Bose–Hubbard model on the anisotropic triangular lattice at fixed chemical potential: moment bootstrap

Each site of the infinite anisotropic triangular lattice (parallel chains, joined by zigzag bonds) holds any number of bosons, n = b†b. A site has 2 chain bonds and 4 zigzag bonds.
H = −Σ_chain (b_i†b_j + h.c.) − 2 Σ_zigzag (b_i†b_j + h.c.) + 30 Σ n_i(n_i − 1) − 23 Σ n_i.
Bound e, the lowest energy per site over all particle numbers.

Bounds and proved ranges are rounded outwards (lower ends down, upper ends up). Gaps come from the rounded bounds.

For a first lower bound, dropping (b_i − b_j)†(b_i − b_j) ≥ 0 from every bond leaves 30n(n − 1) − 33n on each site. For n = 0, 1, 2, … this convex function starts 0, −33, −6, 81, so e ≥ −33.

Trial states give the upper bounds −23 from mean-field theory, which has n = 1; −23.306 from a product of clusters of 4 sites. A pair gas starts from n = 1 everywhere, with energy −23. Exciting a bond to the normalized first-order correction to its two sites costs Δ = 60, with matrix element τ = 2 and 4 on chain and zigzag bonds. Let ψ be the square root of a distribution that excites disjoint bonds with weight y² each, y = 0.032 and 0.064. As ψ ≥ 0 and no off-diagonal element of H is positive, other hops can be dropped, and a bond that is excited with probability w adds at most w(Δ − 2τ/y). The monomer–dimer recursion gives w ≥ 0.0009887 and 0.003966. With 1 and 2 bonds per site that adds at most −0.579, so e ≤ −23.579.

The bootstrap works with the moments of a large periodic lattice's ground state, which stays a ground state when averaged over the space group, complex conjugation and the global phase. Let 1 be a neighbour of site 0 across a chain bond and 2 be a neighbour across a zigzag bond, and average over the choices. Then
e = −23⟨n⟩ + 30⟨b†²b²⟩ − 2⟨b₀†b₁⟩ − 8⟨b₀†b₂⟩.
Minimizing this under constraints that the ground state obeys gives a lower bound. For any operators O, the matrix ⟨O†O′⟩ is positive (positivity), and ⟨[H, O]⟩ = 0 (stationarity). As no O can lower the energy, the matrix G(O, O′) = ½⟨O†[H, O′] + O′†[H, O]⟩ is positive too (stability). For example,
G(b, b) = 23⟨n⟩ − 60⟨b†²b²⟩ + 2⟨b₀†b₁⟩ + 8⟨b₀†b₂⟩
G(b†, b†) = −23 + 97⟨n⟩ + 60⟨b†²b²⟩ − 2⟨b₀†b₁⟩ − 8⟨b₀†b₂⟩
G(n, n) = 2⟨b₀†b₁⟩ + 8⟨b₀†b₂⟩
G(b², b²) = −14⟨b†²b²⟩ − 120⟨b†³b³⟩ + 4⟨b₀†²b₀b₁⟩ + 16⟨b₀†²b₀b₂⟩
G(b†b², b†b²) = −37⟨b†²b²⟩ − 157⟨b†³b³⟩ − 60⟨b†⁴b⁴⟩ + 4⟨b₀†²b₀b₁⟩ + 16⟨b₀†²b₀b₂⟩ + 2⟨b₀†³b₀²b₁⟩ + 8⟨b₀†³b₀²b₂⟩
G(b†², b†²) = 28 + 776⟨n⟩ + 734⟨b†²b²⟩ + 120⟨b†³b³⟩ − 8⟨b₀†b₁⟩ − 32⟨b₀†b₂⟩ − 4⟨b₀†²b₀b₁⟩ − 16⟨b₀†²b₀b₂⟩
G(b, b†b²) = −37⟨b†²b²⟩ − 60⟨b†³b³⟩ + 2⟨b₀†²b₀b₁⟩ + 8⟨b₀†²b₀b₂⟩

The first rung is positivity for the operators 1, b₀², b₀³, and b, b† and n on site 0 and its 6 neighbours. Later rungs add stationarity and stability, which grow with the moments in use, and these groups of operators with their adjoints (not counting any that the first rung has):
hops (12 operators): b_i†b_j, n_j on bonds at site 0
far (24 operators): b within two steps
cubics (62 operators): b_i, n_i b_i, n_i b_j, b_i†b_j² on the hops' bonds
pairs (25 operators): b_i², b_i b_j there
quartics (37 operators): b_i†²b_i², b_i†²b_i b_j, n_i n_j there
integers: ⟨O†(n₀ − m)(n₀ − m − 1)O′⟩ is positive, for m = 0…3 and O of degree 2 or less
Each dual certificate is checked in interval arithmetic. Its residual is controlled by a priori bounds ⟨b†ᵏbᵏ⟩ ≤ 1.6, 0.86, 0.24, 0.12, … for k = 1, 2, …, which follow from G(bᵏ, bᵏ) ≥ 0.

Each row keeps the earlier constraints. Where there was a choice, the first column shows the gap that each candidate would leave, and the best was taken. Gaps to −23.579 are relative to the size of the best trial state's retained hopping energy, which is 1.12.
gap if added | added | moments | largest matrix | e ≥ | gap | seconds (other candidates excluded)
– | first rung | 15 | 8 | −33.076 | 848% | 0.04
– | stationarity and stability | 26 | 8 | −33.076 | 848% | 0.03
hops 120%, far 848%, cubics 94%, pairs 848%, quartics 631%, integers 841% | cubics | 140 | 38 | −24.633 | 94% | 0.1
hops 58%, far 84%, pairs 89%, quartics 59%, integers 51% | integers | 222 | 38 | −24.146 | 51% | 0.3
hops 46%, far 33%, pairs 50%, quartics 50% | far | 310 | 50 | −23.945 | 33% | 0.7
hops 31%, pairs 32%, quartics 32% | hops | 375 | 50 | −23.925 | 31% | 2
pairs 31%*, quartics 25% | quartics | 1371 | 57 | −23.864 | 25% | 11
– | pairs | 1371 | 57 | −23.863 | 25% | 14
The last rung has 133 stationarity equations. Its gap is 99% without stability, 47% without cubics, 40% without far, 31%* without quartics, 30% without hops, 27% without integers, 26% without stationarity and still 25% without pairs. An asterisk means that the solver stalled short of the optimum, and the entry is the best that was certified with those constraints or some of them.

Some optimal moments of the first and last rungs follow. They are uncertified, and quantities at an optimum use their unrounded values. Extremizing a moment on the last rung, with the energy held below the best trial state's, proves a range for it. A dash marks a first-rung moment that isn't in e, or a range that wasn't calculated.
moment | first rung | last rung | proved range
⟨n⟩ | 1.050 | 0.997 | 0.965 to 1.014
⟨b†²b²⟩ | 0.052 | 0.046 | 0.018 to 0.064
⟨b₀†b₁⟩ | 1.05 | 0.20 | 0.05 to 0.27
⟨b₀†b₂⟩ | 1.050 | 0.239 | –
⟨n₀n₁⟩ | – | 0.990 | –
⟨b†³b³⟩ | – | 0.001 | –
At the last optimum, G(b, b†b²)² ≤ G(b, b) G(b†b², b†b²) reads 0.514² ≤ 22.5 × 0.681. The bounds leave open whether the density is exactly 1. In all, −23.863 ≤ e ≤ −23.579. Fitted to the last rung's moments, the operator A ≈ b₀ + 12.8n₀b₀ − 0.58 Σ_chain b_j − 0.98 Σ_zigzag b_j + 0.18n₀ Σ_chain b_j + 0.12n₀ Σ_zigzag b_j − 0.32 Σ_chain n_j b_j − 0.8 Σ_zigzag n_j b_j has ⟨A†A⟩ = 0.049 before rounding, against 1.0 for its first term alone, so its square is a nearly tight constraint.

With stationarity, stability, cubics, integers and far added, at other chemical potentials:
coefficient of Σ n | e ≥ | trial state's e | ⟨n⟩
7 | −0.50 | −0.30 | 0.11 to 0.34
−8 | −9.45 | −8.80 | 0.71 to 1.01
−38 | −39.29 | −38.57 | 0.99 to 1.22
−53 | −58.84 | −56.64 | 1.17 to 1.70